LiH₃⁵⁺ as a kite, lowest π state: a lower bound from the local energy of a combination of Slater functions

An electron moves around these fixed nuclei, with positions (x, y, z) in bohr:
  1: charge 3 at (0.39, 0, 0)
  2: charge 1 at (−4.65, 0, 0)
  3: charge 1 at (−2.97, 1.68, 0)
  4: charge 1 at (−2.97, −1.68, 0)
E is the lowest level that is odd in z. In atomic units, without the constant repulsion between the nuclei, H = −∇²/2 + V, where V is the sum over the nuclei of −(charge)/(distance from the nucleus). The lowest such state is χ = z times a positive function, as it has no nodes beyond those that its symmetry forces. Since ∇²χ = 0, ∇²(χf) = χΔf, where Δf = ∇²f + 2∇χ·∇f/χ.
A variational calculation with many Gaussians gives E ≈ −1.8493 (computed). The task is to prove a lower bound without a basis set.

Terms that are alike share a coefficient, and are written as sums:
  Σ is over all the nuclei
  Σ_A is over nucleus 1
  Σ_C is over nuclei 3 and 4
  Σ_K is over the pairs (2, 3) and (2, 4), 2.4 apart
  Σ_M is over the pairs (1, 3) and (1, 4), 3.8 apart
  Σ_N is over the pair (1, 2), 5.0 apart
  Σ_T is over the triple (2, 3, 4)
  Σ_U is over the triple (1, 3, 4)
Inside a sum, a, b and d are the electron's distances from the first, second and third nucleus. So |∇a| = 1 and Δa = 4/a, and c = ∇a·∇b is the cosine of the angle between the directions to the two nuclei. Also r² = x² + y² + z².

For a positive function P, which may have cusps but no kink across a surface, the local energy of φ = χP is
  W = Hφ/φ = V − ΔP/(2P).
For any state ψ of this symmetry, integration by parts gives ⟨ψ|H − W|ψ⟩ = ∫|∇ψ − ψ∇φ/φ|²/2 ≥ 0, so E ≥ inf W (Barta's inequality). If P is a linear combination of fixed functions, W ≥ a given bound is one linear constraint on the coefficients for each point, so the best bound comes from linear programs, and needs no integrals. Only a few constraints are active. Adding a multiple of f to P changes W at the rate ((V − W)f − Δf/2)/P. The sum of these rates, weighted by the active constraints' Lagrange multipliers, is the rate at which the best bound starts to change, so it gives the coefficient's sign. The exception is an f that outgrows P far away, as a negative coefficient would then make P negative. Limits are for ε → 0⁺. Where W diverges, the constraint is that its leading coefficient is not negative, and the rates are those of that coefficient. The rates use the printed coefficients. Multipliers and optimized values are only computed. The multipliers add up to 1, apart from those where W diverges, and negligible ones are left out. “Proved” means that P > 0 and W ≥ the bound were verified for all configurations by interval arithmetic on boxes, with 1/r as a coordinate far away, and with each pole bounded through its coefficient. Proved bounds are rounded down, and the gaps and their percentages come from the bounds and E as printed.

Far away, W tends to −k²/2 if P falls off as exp(−kr), so the bound can only approach E if k ≤ √(−2E) ≈ 1.92. Start with equal orbitals on all the nuclei, P = Σ(exp(−1.7a)). At a nucleus, W has a pole with coefficient 3.4/P minus the charge. For one nucleus of each kind:
  nucleus 1: P ≈ 1.004, coefficient 0.386
  nucleus 2: P ≈ 1.035, coefficient 2.285
  nucleus 3: P ≈ 1.023, coefficient 2.324
No pole is negative, and E ≥ −2.63 is proved, which leaves a gap of 0.78 to the computed E. W is lowest at (−1.5, 0, 0), 1.9 from nucleus 1, which is constraint (1).

Each new term comes from a scan of simple ones, with exponents and constants sized from the variational calculation. Every candidate in turn is added, with all the coefficients roughly optimized, and is set aside if that fails or makes them very large. One of the rest is picked by how close its bound comes to the computed E, with a penalty for a long formula. The other candidates shown are sampled afterwards, favouring those that gain, but leaving out any that beat it or nearly tie. Pairs of the candidates shown are tried too, though some may be skipped. A pair is kept only if it looks clearly better than those tried that include the term picked and have no tiny coefficient. The search also tries dropping a term that it added earlier. These tries are reported only when they are adopted.

Round 1. About 130 candidates are tried for a term βf, including these:
  f = Σ_U(exp(−0.57a − 0.57b − 0.57d)).
  f = Σ_C(a exp(−3a)), Δf = Σ_C((4/a − 18 + 9a) exp(−3a)).
  f = Σ_M(exp(−0.34a − 1.36b)), Δf = Σ_M((−1.36/a − 5.44/b + 0.1156(17 + 8c)) exp(−0.34a − 1.36b)).
  f = Σ_M(exp(−0.85a − 0.85b)), Δf = Σ_M((−3.4/a − 3.4/b + 1.445(1 + c)) exp(−0.85a − 0.85b)).
  f = Σ_K(exp(−0.85a − 0.85b)), Δf = Σ_K((−3.4/a − 3.4/b + 1.445(1 + c)) exp(−0.85a − 0.85b)).
  f = Σ_K((b² − a²) exp(−3b)), Δf = Σ_K((12a²/b − 24b − 9a² + 12ac + 9b²) exp(−3b)).
With all the coefficients optimized again:
  f | rate at (1) | best β | bound
  Σ_U(exp(−0.57a − 0.57b − 0.57d)) | 0.42 | 4.4 | −2.13
  Σ_C(a exp(−3a)) | −0.064 | −2.5 | −2.45
  Σ_M(exp(−0.34a − 1.36b)) | 0.41 | 2.1 | −2.40
  Σ_M(exp(−0.85a − 0.85b)) | 0.83 | 2.8 | −2.05
  Σ_K(exp(−0.85a − 0.85b)) | −0.017 | −0.59 | −2.61
  Σ_K((b² − a²) exp(−3b)) | 0.30 | 0.084 | −2.60
Keep Σ_M(exp(−0.85a − 0.85b)), so that P = Σ(exp(−1.7a)) + β Σ_M(exp(−0.85a − 0.85b)).
With β = 2.8, E ≥ −2.052 is proved, which leaves a gap of 0.20.
At the optimum, the active constraints are:
  (1) (−3, 0, 0), 1.7 from nuclei 2, 3 and 4: multiplier 0.84
  (2) (−0.1, 0, 0.3), 0.57 from nucleus 1: multiplier 0.16

Round 2. About 120 candidates are tried for a term γf, including these:
  f = Σ_A(a³ exp(−1.7a)), Δf = Σ_A((18a − 17a² + 2.89a³) exp(−1.7a)). It outgrows P far away, so γ ≥ 0.
  f = z² exp(−3√(5 + r²)), Δf = (6 + 9r²z²/(5 + r²) + 3r²z²/((5 + r²)√(5 + r²)) − 27z²/√(5 + r²)) exp(−3√(5 + r²)).
  f = Σ_M(a exp(−1.7b)), Δf = Σ_M((4/a − 6.8a/b + 2.89a − 3.4c) exp(−1.7b)). It outgrows P far away, so γ ≥ 0.
  f = Σ_K((b − a) exp(−1.7b)), Δf = Σ_K((−4/a + 4/b − 6.8(b − a)/b + 3.4(c − 1) + 2.89(b − a)) exp(−1.7b)).
  f = Σ_C(a exp(−3a)).
With all the coefficients optimized again:
  f | rates at (1), (2) | weighted sum | best γ | bound
  Σ_A(a³ exp(−1.7a)) | −0.17, −2.2 | −0.49 | no gain (meaning under about 1% of what is left to gain)
  z² exp(−3√(5 + r²)) | −0.00016, −0.0055 | −0.0010 | −7.2 | −2.043
  Σ_M(a exp(−1.7b)) | −0.34, −0.084 | −0.30 | no gain
  Σ_K((b − a) exp(−1.7b)) | 0.79, 0.064 | 0.67 | 0.31 | −1.992
  Σ_C(a exp(−3a)) | −0.042, −0.0030 | −0.036 | −2.3 | −2.004
Keep Σ_K((b − a) exp(−1.7b)), so that P = Σ(exp(−1.7a)) + β Σ_M(exp(−0.85a − 0.85b)) + γ Σ_K((b − a) exp(−1.7b)).
With γ = 0.3 and β = 2, E ≥ −1.995 is proved, which leaves a gap of 0.15.
At the optimum, the active constraints are:
  (1) (−0.3, 0, 0.9), 1.1 from nucleus 1: multiplier 1
  (2) (ε − 2.97, 1.68, 0), on nucleus 3: the coefficient of 1/ε in W, multiplier 0.0034

Round 3. About 120 candidates are tried for a term δf, including these:
  f = Σ_A(a² exp(−1.7a)), Δf = Σ_A((10 − 13.6a + 2.89a²) exp(−1.7a)). It outgrows P far away, so δ ≥ 0.
  f = Σ_N(exp(−1.36a − 0.34b)), Δf = Σ_N((−5.44/a − 1.36/b + 0.1156(17 + 8c)) exp(−1.36a − 0.34b)).
  f = Σ_N(exp(−1.7a)/(5 + b)), Δf = Σ_N((−6.8/(a(5 + b)) + 2.89/(5 + b) − 4/(b(5 + b)²) + 3.4c/(5 + b)² + 2/(5 + b)³) exp(−1.7a)).
  f = Σ_M(a exp(−1.7b)). It outgrows P far away, so δ ≥ 0.
With all the coefficients optimized again:
  f | rates at (1), (2) | weighted sum | best δ | bound
  Σ_A(a² exp(−1.7a)) | −0.63, −0.078 | −0.63 | no gain
  Σ_N(exp(−1.36a − 0.34b)) | 0.055, −0.0088 | 0.055 | 2.4 | −1.926
  Σ_N(exp(−1.7a)/(5 + b)) | 0.011, −0.00075 | 0.011 | 100 | −1.941
  Σ_M(a exp(−1.7b)) | −0.14, 20 | −0.072 | no gain
Keep Σ_N(exp(−1.36a − 0.34b)), so that P = Σ(exp(−1.7a)) + β Σ_M(exp(−0.85a − 0.85b)) + γ Σ_K((b − a) exp(−1.7b)) + δ Σ_N(exp(−1.36a − 0.34b)).
With δ = 2.4, γ = 0.31 and β = 1.5, E ≥ −1.928 is proved, which leaves a gap of 0.079.
At the optimum, the active constraints are:
  (1) (−2.4, 0, 1.7), 2.5 from nuclei 3 and 4: multiplier 0.53
  (2) (0.6, 0, 1), 1.0 from nucleus 1: multiplier 0.47
  (3) (ε − 2.97, 1.68, 0), on nucleus 3: the coefficient of 1/ε in W, multiplier 0.007

Round 4. So far k = 1.7. Try other values in P = Σ(exp(−ka)) + β Σ_M(exp(−0.5ka − 0.5kb)) + γ Σ_K((b − a) exp(−kb)) + δ Σ_N(exp(−0.8ka − 0.2kb)), optimizing the coefficients for each:
  k = 1.3: −3.385
  k = 1.5: −2.352
  k = 1.6: −2.022
  k = 1.7: −1.926
  k = 1.8: −1.976
  k = 1.9: −2.075
So k stays at 1.7.

Round 5. About 120 candidates are tried for a term ηf, including these:
  f = Σ_T(exp(−0.57a − 0.57b − 0.57d)).
  f = Σ_K(exp(−0.85a − 0.85b)).
  f = Σ_K((a − b)² exp(−0.85a − 0.85b)), Δf = Σ_K((8(a − b)/a − 3.4(a − b)²/a − 8(a − b)/b − 3.4(a − b)²/b + 4(1 − c) + 1.445(1 + c)(a − b)²) exp(−0.85a − 0.85b)).
  f = Σ_K((a + b)² exp(−0.85a − 0.85b)), Δf = Σ_K((8(a + b)/a − 3.4(a + b)²/a + 8(a + b)/b − 3.4(a + b)²/b + 4(1 + c) − 6.8(1 + c)(a + b) + 1.445(1 + c)(a + b)²) exp(−0.85a − 0.85b)). It outgrows P far away, so η ≥ 0.
  f = Σ_C(exp(−1.7a)/(1 + a)), Δf = Σ_C((−6.8/(a(1 + a)) + 2.89/(1 + a) − 4/(a(1 + a)²) + 3.4/(1 + a)² + 2/(1 + a)³) exp(−1.7a)).
  f = Σ_N((a − b) exp(−1.7a)), Δf = Σ_N((4/a − 6.8(a − b)/a − 4/b + 3.4(c − 1) + 2.89(a − b)) exp(−1.7a)).
  f = x exp(−1.7√(2 + r²))/(2 + r²), Δf = (−11.9x/((2 + r²)√(2 + r²)) − 14x/(2 + r²)² + 2.89r²x/(2 + r²)² + 8.5r²x/((2 + r²)²√(2 + r²)) + 8r²x/(2 + r²)³) exp(−1.7√(2 + r²)).
With all the coefficients optimized again:
  f | rates at (1), (2), (3) | weighted sum | best η | bound
  Σ_T(exp(−0.57a − 0.57b − 0.57d)) | 0.045, −0.0032, 0.0084 | 0.022 | 0.66 | −1.921
  Σ_K(exp(−0.85a − 0.85b)) | −0.0067, −0.0050, 0.21 | −0.0044 | no gain
  Σ_K((a − b)² exp(−0.85a − 0.85b)) | −0.22, −0.0078, 4.8 | −0.087 | −0.55 | −1.907
  Σ_K((a + b)² exp(−0.85a − 0.85b)) | 2.7, −0.35, −2.9 | 1.2 | 0.0081 | −1.922
  Σ_C(exp(−1.7a)/(1 + a)) | −0.068, −0.0032, 12 | 0.046 | no gain
  Σ_N((a − b) exp(−1.7a)) | 0.11, −0.77, −0.0069 | −0.30 | −0.54 | −1.901
  x exp(−1.7√(2 + r²))/(2 + r²) | 0.0026, 0.041, 0.0012 | 0.021 | 0.44 | −1.919
Keep Σ_N((a − b) exp(−1.7a)), so that P = Σ(exp(−1.7a)) + β Σ_M(exp(−0.85a − 0.85b)) + γ Σ_K((b − a) exp(−1.7b)) + δ Σ_N(exp(−1.36a − 0.34b)) + η Σ_N((a − b) exp(−1.7a)).
With η = −0.6, δ = 20, γ = 0.31 and β = 3.4, E ≥ −1.902 is proved, which leaves a gap of 0.053.

In all, P = Σ(exp(−1.7a)) + 3.4 Σ_M(exp(−0.85a − 0.85b)) + 0.31 Σ_K((b − a) exp(−1.7b)) + 20 Σ_N(exp(−1.36a − 0.34b)) − 0.6 Σ_N((a − b) exp(−1.7a))
gives E ≥ −1.902. The gap is 2.8% of the binding energy, −E.